Raising a 2-RDM bound without knowing the answer: two C–C σ bonds and one C–N σ bond of the molecule NC1CC1O

The molecule C₃H₇NO (SMILES NC1CC1O, with its heavy atoms numbered from the left). Bond lengths in Å: N–C2 1.43; C2–C3 1.52; C2–C4 1.49. We keep 6 electrons in 6 localized RHF/6-31G orbitals, and freeze the other 34. Filled in the mean field: 1 = σ(N–C2), 2 = σ(C2–C4), 3 = σ(C2–C3). Empty: 4 = σ*(C2–C3), 5 = σ*(C2–C4), 6 = σ*(N–C2).

H = Σ h_pq E_pq + ½ Σ (pq|rs)(E_pq E_rs − δ_qr E_ps), where E_pq = a_p†a_q + b_p†b_q, and a and b annihilate up and down electrons. Our bounds are for this finite model, defined by these rounded integrals, with h_pq = h_qp, (pq|rs) = (qp|rs) = (rs|pq) and all others zero. Repulsion integrals under 15 were replaced by their mean field. All energies are in millihartree.
h11 = −3147, h22 = −2983, h33 = −2904, h44 = −2116, h55 = −2097, h66 = −2156, h12 = −98, h13 = −96, h14 = −56, h15 = −57, h16 = 293, h23 = −241, h24 = −61, h25 = −332, h26 = 53, h34 = −355, h35 = −34, h36 = 57, h45 = −13, h46 = −7, h56 = −18
(11|11) = 743, (11|22) = 393, (11|33) = 383, (11|44) = 405, (11|55) = 401, (11|66) = 679, (22|22) = 673, (22|33) = 415, (22|44) = 428, (22|55) = 615, (22|66) = 418, (33|33) = 647, (33|44) = 596, (33|55) = 420, (33|66) = 408, (44|44) = 597, (44|55) = 436, (44|66) = 434, (55|55) = 610, (55|66) = 429, (66|66) = 675
(14|14) = 17, (15|15) = 17, (16|16) = 170, (23|23) = 18, (24|24) = 16, (25|25) = 154, (26|26) = 19, (34|34) = 150, (35|35) = 16, (36|36) = 18, (45|45) = 19, (46|46) = 26, (56|56) = 24
(11|16) = 42, (11|25) = 98, (11|26) = −26, (11|34) = 102, (11|36) = −29, (22|12) = 15, (22|15) = 29, (22|16) = −88, (22|23) = 27, (22|24) = 31, (22|34) = 75, (22|45) = 21, (22|46) = 24, (33|13) = 16, (33|14) = 28, (33|16) = −86, (33|23) = 26, (33|24) = 15, (33|25) = 67, (33|35) = 34, (33|45) = 19, (33|56) = 20, (44|14) = 19, (44|16) = −91, (44|23) = 22, (44|25) = 80, (44|35) = 27, (44|45) = 18, (44|56) = 17, (55|15) = 20, (55|16) = −93, (55|23) = 23, (55|24) = 24, (55|34) = 82, (55|45) = 20, (55|46) = 20, (66|16) = 18, (66|25) = 110, (66|26) = −19, (66|34) = 113, (66|36) = −20
(12|26) = −15, (12|56) = −15, (13|46) = −15, (14|46) = −18, (15|56) = −18, (16|25) = −39, (16|34) = −39, (23|45) = 15, (24|45) = 16, (25|34) = 55, (26|56) = 19, (35|45) = 15, (36|46) = 19

We want a good lower bound on the energy E of the lowest singlet, and will compare with a trial state only at the end. The variational 2-RDM (two-electron reduced density matrix) lower bound, or bootstrap, is a semidefinite program. Its unknowns are the one- and two-body moments (expectation values), and it minimizes ⟨H⟩ under conditions that the true state meets. The moments that it finds, the minimizer, need not be those of any state. They can be taken real, and averaged over spin rotations. We start with the sum rules ⟨N⟩ = 6, ⟨E_pq N⟩ = 6⟨E_pq⟩ and ⟨S²⟩ = 0, and with ⟨O†O⟩ ≥ 0 for every O that removes two electrons (the P condition), adds two (Q) or moves one (G). At each step we try further conditions, going on to larger ones, up to a limit, if none gains much. We shortlist them by their results, and from that list keep the cheapest that gains at least two thirds as much as the best.

For orbital 1, say, α1 = a1†a1, β1 = b1†b1, α1′ = 1 − α1, n1 = E11, m1 = 2 − n1, S1 is its spin, and z1 and s1 project on zero and single occupation. Numbers are computed in floating point unless they are called proved. Proved bounds are rounded outwards. Unproved energies and gains can be off by 1 in their last digit, as we round them so that they add up. Working uses the printed numbers, an expectation value given without working uses the unrounded moments, and a 0 may be a small number rounded.

Step 1. P, Q and G give −11330.343. We show a few of the moments, rounded, in units of 10⁻⁴.
moment | meaning | minimizer
m3 | holes in σ(C2–C3) | 214
n4 | electrons in σ*(C2–C3) | 213
m2 | holes in σ(C2–C4) | 203
m3n4 | holes in σ(C2–C3) times electrons in σ*(C2–C3) | 389
m2n5 | holes in σ(C2–C4) times electrons in σ*(C2–C4) | 367
m1n6 | holes in σ(N–C2) times electrons in σ*(N–C2) | 309
S3·S4 | spin correlation of σ(C2–C3) and σ*(C2–C3) | −22
S2·S5 | spin correlation of σ(C2–C4) and σ*(C2–C4) | −21
S1·S6 | spin correlation of σ(N–C2) and σ*(N–C2) | −10
E43² | a pair from σ(C2–C3) to σ*(C2–C3) | −1817
E52² | a pair from σ(C2–C4) to σ*(C2–C4) | −1760
E61² | a pair from σ(N–C2) to σ*(N–C2) | −1645

Erdahl's T1 condition is ⟨O†O + OO†⟩ ≥ 0 for any sum O of products of three annihilators. The three-body terms cancel. T2 is like T1, but for products of a creator followed by two annihilators. The negative eigenvalues of the whole T1 matrix, over spin orbitals, add up to −390 in those units, with most weight on products of the orbitals 146 (7%), 156 (7%), 235 (7%) and 234 (7%). Those of T2 add up to −1809, led by 3†16 (4%), 2†16 (4%), 4†25 (3%) and 5†34 (3%).

To find the numbered tests, we scan thousands of simple inequalities at the minimizer, and pick a few that it breaks, favouring short ones with a large estimated gain.

(1) This tests the amplitude for moving a pair from σ(N–C2) to σ(C2–C3) with the T1 operators u = a1b1a6, v = a2b2a6 and w = a3b3a6, writing (u,v) for ⟨u†v + vu†⟩.
(u,u) = ⟨α1β1α6 + α1′β1′α6′⟩ = ⟨α6 + α1′β1′ − α1′α6 − β1′α6⟩ = 82 + 74 − 81 − 74 = 1
(v,v) = ⟨α2β2α6 + α2′β2′α6′⟩ = ⟨α6 + α2′β2′ − α2′α6 − β2′α6⟩ = 82 + 85 − 8 − 9 = 150
(w,w) = ⟨α3β3α6 + α3′β3′α6′⟩ = ⟨α6 + α3′β3′ − α3′α6 − β3′α6⟩ = 82 + 90 − 9 − 9 = 154
(u,v) = ⟨a2†b2†b1a1⟩ = 32
(u,w) = ⟨a3†b3†b1a1⟩ = 33
(v,w) = ⟨a3†b3†b2a2⟩ = 33
For O = 8u − v − w, (O,O) = 64(1) + 150 + 154 − 16(32) − 16(33) + 2(33) = −606, which is impossible.

T2′ extends T2 by letting each of its two squares add its own single annihilators, on any of the same orbitals, to O. Braces limit O to some orbitals. Three sets in braces give the orbitals for each of O's three factors. Doublet or quartet limits O to that spin. The Brillouin conditions are ⟨[H, E_pq]⟩ = 0, which holds in any eigenstate.
A condition's cost is its number of Lagrange multipliers: one for an equation or inequality, and r(r + 1)/2 for each spin block with r rows, which makes 2034 for P, Q and G. Its least eigenvalue is that of its matrix at the current minimizer, in the moments' units, with a row for each distinct product of operators. Its gain is the rise in the bound when we add it and solve again.
To search for good orbitals for a type of condition, we estimate the gains of many choices, solve with up to three of the most promising, and list the best. Other candidates may just take the orbitals of a numbered test. In all we solve with 15 conditions, and list 7.
condition | cost | least eigenvalue | gain
(1) alone | 1 | – | 0.375
Brillouin conditions | 15 | – | 0.000
T1 on {1,5,6} | 37 | −5.8 | 0.168
quartet T2 on {1,3,6} | 45 | −7.8 | 0.134
T1 on {6}{1,2,3}{1,2,3} | 51 | −9.8 | 0.378
doublet T1 on {1}{5,6}{1,4,5,6} | 55 | −6.0 | 0.180
T2′ on {1,6} | 81 | −0.17 | 0.002
Nothing comes from the Brillouin conditions, since P, Q and G are the same in any orbitals, so that no rotation of the minimizer can lower its energy. We keep (1) alone, and the bound rises to −11329.968.

Step 2. The unit is now 10⁻⁵. From here on we mostly pick moments that have changed a lot, or that a test below depends on.
moment | meaning | last minimizer | minimizer
m1 | holes in σ(N–C2) | 1618 | 1577
z2 | σ(C2–C4) empty | 851 | 845
n4n5 | electrons in σ*(C2–C3) times electrons in σ*(C2–C4) | 558 | 804
S2·S3 | spin correlation of σ(C2–C4) and σ(C2–C3) | −88 | −122
E32 | an electron from σ(C2–C4) to σ(C2–C3) | 503 | 545

The negative eigenvalues of T1 add up to −3879, led by 156 (11%), 146 (11%), 235 (11%) and 234 (11%). Those of T2 add up to −15953, led by 4†25 (5%), 5†34 (5%), 3†16 (4%) and 2†16 (4%).

(2) This tests the amplitude for moving a pair from σ(C2–C4) to σ(C2–C3) with the T1 operators u = a2b2a5, v = a1b1a5 and w = a3b3a5.
(u,u) = ⟨α2β2α5 + α2′β2′α5′⟩ = ⟨α5 + α2′β2′ − α2′α5 − β2′α5⟩ = 1006 + 845 − 985 − 841 = 25
(v,v) = ⟨α1β1α5 + α1′β1′α5′⟩ = ⟨α5 + α1′β1′ − α1′α5 − β1′α5⟩ = 1006 + 717 − 107 − 117 = 1499
(w,w) = ⟨α3β3α5 + α3′β3′α5′⟩ = ⟨α5 + α3′β3′ − α3′α5 − β3′α5⟩ = 1006 + 896 − 156 − 207 = 1539
(u,v) = ⟨a2†b2†b1a1⟩ = 218
(u,w) = ⟨a3†b3†b2a2⟩ = 340
(v,w) = ⟨a3†b3†b1a1⟩ = 220
For O = 7u − v − w, (O,O) = 49(25) + 1499 + 1539 − 14(218) − 14(340) + 2(220) = −3109, which is impossible.

(3) X = β1′ + α6 − α1′ takes integer values, so X(X − 1) ≥ 0.
⟨½X(X − 1)⟩ = ⟨α1′ − α1′β1′ − α1′α6 + β1′α6⟩ = 788 − 717 − 784 + 699 = −14, which is impossible.

We solve with 16 conditions, and list 8.
condition | cost | least eigenvalue | gain
(3) alone | 1 | – | 0.032
Brillouin conditions | 15 | – | 0.002
(3) for every choice of orbitals | 30 | – | 0.032
T1 on {2,3,5} | 37 | −52 | 0.110
T1 on {5}{1,2,3}{1,2,3} | 51 | −68 | 0.151
T2′ on {1,6} | 81 | −14 | 0.041
T1 on {2,3}{2,4,5}{3,4,5} | 181 | −102 | 0.436
quartet T2 on {2,3,4,5} | 300 | −115 | 0.555
The last addition has raised the gain of T2′ on {1,6} from 0.002 to 0.041. We keep T1 on {2,3}{2,4,5}{3,4,5}, and the bound rises to −11329.532.

Step 3. The unit is now 10⁻⁴.
moment | meaning | last minimizer | minimizer
m3n5 | holes in σ(C2–C3) times electrons in σ*(C2–C4) | 73 | 47
n4n5 | electrons in σ*(C2–C3) times electrons in σ*(C2–C4) | 80 | 45
S1·S4 | spin correlation of σ(N–C2) and σ*(C2–C3) | 1 | 2
E21 | an electron from σ(N–C2) to σ(C2–C4) | 13 | 18
E54² | a pair from σ*(C2–C3) to σ*(C2–C4) | 69 | 39

The negative eigenvalues of T1 add up to −262, led by 156 (10%), 146 (9%), 125 (7%) and 234 (7%). Those of T2 add up to −1075, led by 2†16 (4%), 3†16 (4%), 1†16 (4%) and 6†25 (3%).

(4) This tests the amplitude for moving a pair from σ*(C2–C4) to σ*(N–C2) with the T1 operators u = a1a6b6, v = a1a4b4 and w = a1a5b5.
(u,u) = ⟨α1α6β6 + α1′α6′β6′⟩ = ⟨α1′ − α1′α6 − α1′β6 + α6β6⟩ = 80 − 79 − 70 + 71 = 2
(v,v) = ⟨α1α4β4 + α1′α4′β4′⟩ = ⟨α1′ − α1′α4 − α1′β4 + α4β4⟩ = 80 − 9 − 11 + 87 = 147
(w,w) = ⟨α1α5β5 + α1′α5′β5′⟩ = ⟨α1′ − α1′α5 − α1′β5 + α5β5⟩ = 80 − 10 − 12 + 82 = 140
(u,v) = ⟨a6†b6†b4a4⟩ = 22
(u,w) = ⟨a6†b6†b5a5⟩ = 23
(v,w) = ⟨a5†b5†b4a4⟩ = 19
For O = 8u − v − w, (O,O) = 64(2) + 147 + 140 − 16(22) − 16(23) + 2(19) = −267, which is impossible.

(5) W = 3 S1·S6 − S1·S4 vanishes unless σ(N–C2) has an unpaired electron. If only orbital 6 has one too, W ≥ −9/4, and if only 4 has, W ≥ −¼. If both have, W is ½ in the quartet and −½ ± ½√13 in the doublets. So, rounding down, W ≥ −(19/8) s1.
⟨(19/8) s1 + 3 S1·S6 − S1·S4⟩ = (19/8)(16) + 3(−13) − 2 = −3, which is impossible.

We can ask that a few orbitals have a positive reduced density matrix, with only the electron numbers and spins that the other orbitals can complete. Its higher moments are new unknowns, shared with any other condition on those orbitals. Occupation probabilities are only the diagonal of a density matrix: each pattern of up and down electrons on the orbitals gets a nonnegative probability. A density matrix has a row for each allowed state. Higher moments are chosen to make the least eigenvalue as large as possible, even where kept conditions share them.
We solve with 17 conditions, and list 8.
condition | cost | least eigenvalue | gain
(4) with any coefficients | 6 | −4.2 | 0.110
occupation probabilities of {1,2,6} | 36 | −0.04 | 0.007
density matrix of {1,4,6} | 105 | −0.19 | 0.034
T1 on {1,4,5,6} | 220 | −5.8 | 0.148
quartet T2 on {1,2,3,6} | 300 | −4.7 | 0.179
quartet T2 on {2,3,4,5} | 300 | −2.3 | 0.126
T1 on {4,6}{1,2,3}{1,4,5,6} | 686 | −11 | 0.347
doublet T1 on {1,6}{4,5,6}{2,3,4,5,6} | 703 | −9.6 | 0.360
We keep T1 on {4,6}{1,2,3}{1,4,5,6}, and the bound rises to −11329.185.

Step 4. The unit is now 10⁻⁵.
moment | meaning | last minimizer | minimizer
n5 | electrons in σ*(C2–C4) | 1973 | 1955
m1m3 | holes in σ(N–C2) times holes in σ(C2–C3) | 389 | 217
m1n4 | holes in σ(N–C2) times electrons in σ*(C2–C3) | 401 | 237
E64² | a pair from σ*(C2–C3) to σ*(N–C2) | 448 | 333
E12E62 | electrons from σ(C2–C4) to σ(N–C2) and from σ(C2–C4) to σ*(N–C2) | −2 | 30

The negative eigenvalues of T1 add up to −1001, led by 235 (11%), 146 (8%), 225 (7%) and 234 (7%). Those of T2 add up to −4982, led by 2†16 (6%), 6†25 (5%), 3†16 (4%) and 1†25 (4%).

(6) This tests the amplitude for moving a pair from σ(N–C2) to σ(C2–C4) with the T1 operators u = a2b2a5, v = a1b1a5, w = b1a5a6 and x = a3b3a5.
(u,u) = ⟨α2β2α5 + α2′β2′α5′⟩ = ⟨α5 + α2′β2′ − α2′α5 − β2′α5⟩ = 26
(v,v) = ⟨α1β1α5 + α1′β1′α5′⟩ = ⟨α5 + α1′β1′ − α1′α5 − β1′α5⟩ = 1517
(w,w) = ⟨β1α5α6 + β1′α5′α6′⟩ = ⟨β1′ − β1′α5 − β1′α6 + α5α6⟩ = 82
(x,x) = ⟨α3β3α5 + α3′β3′α5′⟩ = ⟨α5 + α3′β3′ − α3′α5 − β3′α5⟩ = 1571
(u,v) = ⟨a2†b2†b1a1⟩ = 220
(u,w) = ⟨a6†b1†b2a2⟩ = 15
(u,x) = ⟨a3†b3†b2a2⟩ = 193
(v,w) = ⟨−a6†a1β1′ + a6†a1α5⟩ = −37
(v,x) = ⟨a3†b3†b1a1⟩ = 158
(w,x) = ⟨a6†b1†b3a3⟩ = 9
For O = 8u − v − w − x, (O,O) = 64(26) + 1517 + 82 + 1571 − 16(220) − 16(15) − 16(193) + 2(−37) + 2(158) + 2(9) = −1754, which is impossible.

We solve with 16 conditions, and list 7.
condition | cost | least eigenvalue | gain
(6) with any coefficients | 10 | −26 | 0.051
occupation probabilities of {1,2,6} | 36 | 0.16 | 0.000
T1 on {5}{1,2,3}{1,2,3,6} | 141 | −32 | 0.057
quartet T2 on {2,3,4,5} | 300 | −13 | 0.094
T2′ on {1,2,6} | 606 | −16 | 0.013
doublet T1 on {1,3,5}{1,2,3,4}{2,3,4,5} | 741 | −31 | 0.164
T1 on {1,2,3,4,5} | 875 | −33 | 0.201
We keep doublet T1 on {1,3,5}{1,2,3,4}{2,3,4,5}, and the bound rises to −11329.021.

Step 5. The unit is now 10⁻⁴.
moment | meaning | last minimizer | minimizer
n6 | electrons in σ*(N–C2) | 161 | 158
z1 | σ(N–C2) empty | 69 | 68
m2n6 | holes in σ(C2–C4) times electrons in σ*(N–C2) | 36 | 28
n5n6 | electrons in σ*(C2–C4) times electrons in σ*(N–C2) | 31 | 23
E52² | a pair from σ(C2–C4) to σ*(C2–C4) | −1741 | −1744

The negative eigenvalues of T1 add up to −61, led by 234 (11%), 235 (11%), 156 (8%) and 166 (8%). Those of T2 add up to −322, led by 2†16 (7%), 3†16 (5%), 6†25 (4%) and 1†16 (4%).

(7) This tests the amplitude for moving a pair from σ(N–C2) to σ(C2–C4) with the T1 operators u = a1b1a6, v = a2b2a6 and w = a3b3a6.
(u,u) = ⟨α1β1α6 + α1′β1′α6′⟩ = ⟨α6 + α1′β1′ − α1′α6 − β1′α6⟩ = 2.4
(v,v) = ⟨α2β2α6 + α2′β2′α6′⟩ = ⟨α6 + α2′β2′ − α2′α6 − β2′α6⟩ = 145.6
(w,w) = ⟨α3β3α6 + α3′β3′α6′⟩ = ⟨α6 + α3′β3′ − α3′α6 − β3′α6⟩ = 153.5
(u,v) = ⟨a2†b2†b1a1⟩ = 16.4
(u,w) = ⟨a3†b3†b1a1⟩ = 13.9
(v,w) = ⟨a3†b3†b2a2⟩ = 17.6
For O = 10u − v − w, (O,O) = 100(2.4) + 145.6 + 153.5 − 20(16.4) − 20(13.9) + 2(17.6) ≈ −32, which is impossible.

Three-positivity is ⟨O†O⟩ ≥ 0 for every O with terms of degree one and three, with the three-body moments as new unknowns.
We solve with 18 conditions, and list 10.
condition | cost | least eigenvalue | gain
(7) alone | 1 | – | 0.015
T2′ on {1,2} | 81 | 7.6 | 0.000
doublet T1 on {1,6}{1,2,3}{2,3,6} | 171 | −1.3 | 0.040
T1 on {1,2}{5,6}{1,2,3,5,6} | 336 | −3.3 | 0.018
density matrix of {1,2,3,5} | 860 | −0.06 | 0.116
T1 on {1,2,3,4,5} | 875 | −1.2 | 0.037
T1 on {1,2,3,5,6} | 875 | −4.3 | 0.098
three-positivity on {1,2,6} | 1094 | −0.86 | 0.015
T2′ on {1,2,5,6}†{1,2,6}{1,2,5,6} | 2646 | −6.1 | 0.053
all of T1 | 2695 | −6.1 | 0.306
The last addition has cut the gain of T1 on {1,2,3,4,5} from 0.201 to 0.037. We keep all of T1, and the bound rises to −11328.715.

We stop here, at our limit of five steps.

How much is still missing? The bound has risen by 1.628, while the sum of T2's negative eigenvalues, in units of 10⁻⁴, has gone from −1809 to −51. But that sum can't see what T2 itself misses, so a small one doesn't mean a small gap. To know, we need an upper bound.
A configuration lists the number of electrons in each orbital. The upper bound comes from a trial state, here the lowest singlet eigenvector, at −11328.316. Its main configurations, with their weights rounded down, are 222000 97.3%, 220200 0.78%, 202020 0.73%, 022002 0.64%, 211110 0.22%, 121101 0.08%. So the gap was 2.027 and is now 0.399, with 80% of it closed.

These five additions cost 4304. Leaving out each addition in turn would lose 0.000, 0.000, 0.000, 0.000 and 0.306. So doublet T1 on {1,3,5}{1,2,3,4}{2,3,4,5}, for one, could now be dropped. For comparison, P, Q and G would leave 0.044 with all of T2′ at a cost of 30201.

For the conditions that we kept, the Lagrange multipliers write H as a constant plus terms with nonnegative expectation values (a sum-of-squares certificate, too long to print). Rounding them and the trial state, checking in exact arithmetic and rounding the result outwards proves −11328.716 ≤ E ≤ −11328.315.
Evaluating the certificate in the trial state shows where the remaining gap is, rounded so as to add up: 0.004 in P, 0.008 in Q, 0.280 in G and 0.107 in all of T1. The other conditions have under 0.001 each.